Bounds on the magnetization of the Hubbard model on the staggered dimer ladder at n = 1

Spin-½ electrons move on an infinite one-dimensional lattice with sites A, B, C and D in each cell. Each cell's bonds, with the far end's cell offset in brackets, are of three types:
  α (strong legs): A–B, D–C(1), with t = 1
  β (weak legs): C–D, B–A(1), with t = 0.3
  γ (rungs): A–C, B–D, with t = 0.5
Each site has three bonds.

  H = −Σ_bonds t T_ij + Σ_sites (U/2) q_i²,

with T_ij = Σ_σ (c†_iσ c_jσ + h.c.) and q_i = n_i − 1. Here U = 6. There is n = 1 electron per site. Let m be twice the total Sᶻ per site, and e(m) the lowest energy per site at that m. How large can m be in a ground state, with and without a field term −b m?

Bounds are rounded outwards (lower ones down, upper ones up), and the lines' intercepts down; a tiny safety margin can shift even round values. Percentages come from the printed numbers, and the percentage of saturation is rounded up.

Lower bounds come from Anderson's argument. In a symmetry-averaged state equivalent terms have equal means, so one cell of H − 2bSᶻ has the same mean as any cluster operator h with the same total coefficient for each type of term. That mean is at least the lowest level of h over all particle numbers. All sites are equivalent. The coefficients are optimized on the sites A0 B0 D0 A1, and then on A0 B0 C0 D0 A1 B1 C1, there with T_ij and S_i·S_j allowed on further pairs (S_i the spin at i), in 4 s a point. Sites are named by position, so B1 is site B of cell 1. Upper bounds are from matrix-product states of bond dimension up to 56. The gap between the two is given relative to the energy 0.3328 that the lowest trial state gains over uncorrelated sites, filled at random so as to minimize just the on-site terms. These have energy 0.

At m = 1/4, with sites numbered from 1 as listed, the coefficients on four sites, at b = 0.22, round to
  h = −2 T_12 − 0.6 T_24 − T_23 + 2.32 q_1² + 9.5 q_2² + 0.19 q_3² − 0.01 q_4² − 0.68 Sᶻ_1 − 1.12 Sᶻ_2 + 0.03 Sᶻ_3 + 0.01 Sᶻ_4.
With 0, 1, 2, … electrons the lowest levels are about 12.00, 1.31, −1.30, −1.547, −1.555, −1.547, −1.30, 1.31, 12.00. The proved minimum gives e ≥ [−1.5552 + 0.22]/4 = −0.3338. A separate certificate, not shown, has less rounded coefficients, and its own minimum over all particle numbers gives −0.3323.

At m = 5/6, the coefficients on four sites, at b = 0.51, round to
  h = −2 T_12 − 0.6 T_24 − T_23 + 2.06 q_1² + 9.25 q_2² + 0.75 q_3² − 0.06 q_4² − 1.34 Sᶻ_1 − 2.04 Sᶻ_2 − 0.47 Sᶻ_3 − 0.23 Sᶻ_4.
The levels are about 12.00, 1.11, −1.18, −2.031, −2.040, −2.031, −1.18, 1.11, 12.00. The proved minimum gives e ≥ [−2.0401 + 0.51 × 10/3]/4 ≥ −0.0851. A separate certificate with less rounded coefficients gives −0.0846.

The table's other lower bounds, including all those on 7 sites, come from separate certificates that are not shown. Unless stated otherwise, what follows uses the better lower bound in each row. Full polarization is m = 1. Each certificate holds at every m, as a line of slope b below e(m).
m | lower bound, 4 sites | lower bound, 7 sites | upper bound | gap | the better bound's line
0 | −0.3679 | −0.3388 | −0.3328 | 1.8% | −0.3388
1/4 | −0.3323 | −0.2789 | −0.2689 | 3.0% | −0.3474 + 0.274m
1/2 | −0.2533 | −0.2025 | −0.1937 | 2.6% | −0.3735 + 0.342m
2/3 | −0.1691 | −0.1429 | −0.1353 | 2.3% | −0.3909 + 0.372m
3/4 | −0.1268 | −0.1093 | −0.1033 | 1.8% | −0.4371 + 0.437m
5/6 | −0.0846 | −0.0729 | −0.0697 | 0.96% | −0.4371 + 0.437m
The fully polarized state is a single product state, with e(1) = 0 exactly.

Without a field, no line may lie above a trial energy at the ground state's m. Here the state with m = 0 reaches −0.3328, so m ≤ (−0.3328 + 0.3474)/0.274 ≤ 0.06. That is 6% of saturation at most. The lattice is bipartite with equal sublattices and half filled, so by Lieb's theorem finite periodic samples of even length have singlet ground states. By convexity and spin reversal e(0) is the minimum, so full polarization costs at least 0.0000 + 0.3328 = 0.3328 and at most 0.0000 + 0.3388 = 0.3388 per site. To beat the state with m = 5/6, saturation needs b ≥ (0.0000 + 0.0697)/(1/6) ≥ 0.418.

In a field, m minimizes e − bm. A line a + sm and a trial value Φ of e − bm then require a + (s − b)m ≤ Φ.
  At b = 0.08 the state with m = 0 reaches −0.3328, so m ≤ (−0.3328 + 0.3474)/(0.274 − 0.08) ≤ 0.08.
  At b = 0.18 the state with m = 0 reaches −0.3328, so m ≤ (−0.3328 + 0.3474)/(0.274 − 0.18) ≤ 0.16.
  At b = 0.26 the state with m = 1/4 reaches −0.3339, so m ≤ (−0.3339 + 0.3735)/(0.342 − 0.26) ≤ 0.49.
  At b = 0.34 the state with m = 1/2 reaches −0.3637, so m ≥ (−0.3637 + 0.3474)/(0.274 − 0.34) ≥ 0.24 and m ≤ (−0.3637 + 0.4371)/(0.437 − 0.34) ≤ 0.76.

Convexity also brackets the field that holds a given m between chords:
  m = 1/4: b ≥ (−0.2789 + 0.3328)/0.25 ≥ 0.21 and b ≤ (−0.1937 + 0.2789)/0.25 ≤ 0.35
  m = 1/2: b ≥ (−0.2025 + 0.2689)/0.25 ≥ 0.26 and b ≤ (−0.1033 + 0.2025)/0.25 ≤ 0.40
  m = 2/3: b ≥ (−0.1429 + 0.1937)/(1/6) ≥ 0.30 and b ≤ (0.0000 + 0.1429)/(1/3) ≤ 0.43
  m = 3/4: b ≥ (−0.1093 + 0.1937)/0.25 ≥ 0.33 and b ≤ (0.0000 + 0.1093)/0.25 ≤ 0.44
  m = 5/6: b ≥ (−0.0729 + 0.1353)/(1/6) ≥ 0.37 and b ≤ (0.0000 + 0.0729)/(1/6) ≤ 0.44